Ground state of a quantum graph with one independent loop and six Dirichlet ends

The wires are CD, GH, GI, HK, FO of length 1; AB, AC, BI, HJ, HO of length 2; CE, DF, DG, AO, BO, FO, IO of length 3. On each, the Hamiltonian is −d²/dx². At an end marked O, ψ = 0. At the vertices A to K, ψ is continuous and its outgoing slopes add up to zero. Bound the lowest level λ₁.

Bounds are rounded outwards (lower ones down, upper ones up), and the tabulated energies are rounded up. Gaps come from the printed bounds.

The total length is 36, and cutting CE, HJ or HK would isolate a part from O, so rearrangement onto an interval with one free end gives λ₁ ≥ π²/5184 ≥ 0.00190.

The torsion function w solves −w″ = 1. Its vertex values, named after the vertices, obey Σ(own − neighbour's)/ℓ = Σℓ/2, summed over a vertex's wires, of lengths ℓ:

8A − 3B − 3C = 21
−3A + 8B − 3I = 21
−3A + 11C − 6D − 2E = 18
−6C + 10D − 2F − 2G = 21
−2C + 2E = 9
−2D + 10F = 21
−2D + 14G − 6H − 6I = 15
−2G + 6H − J − 2K = 6
−3B − 6G + 11I = 18
−H + J = 2
−2H + 2K = 1

So (A, B, C, D, E, F, G, H, I, J, K) = (2679, 2349, 3577, 3243, 4360, 1014, 2643, 2284, 2367, 2632, 2371)/174.

wire | ℓ | w, with x from the first end | maximum | ∫w | ∫w²
AB | 2 | 893/58 + 3x/58 − x²/2 | 15.40 at x = 3/58 | 29.56 | 437.636
AC | 2 | 893/58 + 623x/174 − x²/2 | 20.56 at C | 1062/29 | 675.021
BI | 2 | 27/2 + 61x/58 − x²/2 | 14.05 at x = 61/58 | 27.77 | 385.636
CD | 1 | 3577/174 − 247x/174 − x²/2 | 20.56 at C | 19.68 | 387.652
CE | 3 | 3577/174 + 3x − x²/2 | 25.06 at E | 70.67 | 1670.263
DF | 3 | 1081/58 − 241x/87 − x²/2 | 18.64 at D | 38.95 | 547.020
DG | 3 | 1081/58 + 61x/174 − x²/2 | 18.70 at x = 61/174 | 52.99 | 939.339
GH | 1 | 881/58 − 136x/87 − x²/2 | 15.19 at G | 413/29 | 203.173
GI | 1 | 881/58 − 63x/58 − x²/2 | 15.19 at G | 14.48 | 209.878
HJ | 2 | 1142/87 + 2x − x²/2 | 15.13 at J | 28.92 | 418.881
HK | 1 | 1142/87 + x − x²/2 | 13.63 at K | 13.46 | 181.188
AO | 3 | 893/58 − 316x/87 − x²/2 | 15.40 at A | 735/29 | 273.721
BO | 3 | 27/2 − 3x − x²/2 | 27/2 at B | 45/2 | 214.650
FO | 1 | 169/29 − 309x/58 − x²/2 | 169/29 at F | 3.00 | 11.814
FO | 3 | 169/29 − 77x/174 − x²/2 | 169/29 at F | 10.99 | 49.098
HO | 2 | 1142/87 − 484x/87 − x²/2 | 13.13 at H | 400/29 | 123.887
IO | 3 | 789/58 − 88x/29 − x²/2 | 13.60 at I | 657/29 | 217.687

For a positive function, the least value of −w″/w is a lower bound (Barta), so λ₁ ≥ 1/max w ≥ 0.03990. As a trial state, w gives λ₁ ≤ ∫w/∫w² ≈ 445.63/6946.5, at most 0.06416.

Grounding one more vertex (ψ = 0 there) gives a lowest level of at most λ₂. The new torsion function peaks at 15.35 for A, 20.01 for B, 11.50 for C, 10.69 for D, 13.74 for E, 23.00 for F, 19.03 for G, 21.68 for H, 20.47 for I, 23.62 for J and 23.16 for K. With D grounded it has A = 5781/712, B = 6369/712, C = 4063/712, E = 7267/712, F = 21/10, G = 6081/712, H = 3095/356, I = 6219/712, J = 3807/356, K = 3273/356 and peaks at J, so Barta gives λ₂ ≥ 0.0935.

The energy of w is 445.63/6946.5 ≈ 0.06415, and its variance is 36/6946.5 − 0.06415² ≈ 0.001067. Temple's bound is 0.06415 − 0.001067/(0.0935 − 0.06415), so λ₁ ≥ 0.02779, no better than Barta's 0.03990. Each further step solves −v″ = w and replaces w by v. The table gives its energy and variance, and Temple's bound both with λ₂ ≥ 0.0935 and with λ₂ ≥ 0.15, which an exact count of levels proves.

step | upper | variance | lower, with 0.0935 | with 0.15 | smaller gap/upper | time so far
1 | 0.06416 | 0.001067 | 0.02779 | 0.05172 | 19% | <1 ms
2 | 0.061664 | 3.2×10⁻⁵ | 0.06065 | 0.06130 | 0.59% | 3 ms
3 | 0.061419 | 4.11×10⁻⁶ | 0.061290 | 0.061372 | 0.077% | 5 ms
4 | 0.06138202 | 6.4×10⁻⁷ | 0.0613620 | 0.0613747 | 0.012% | 8 ms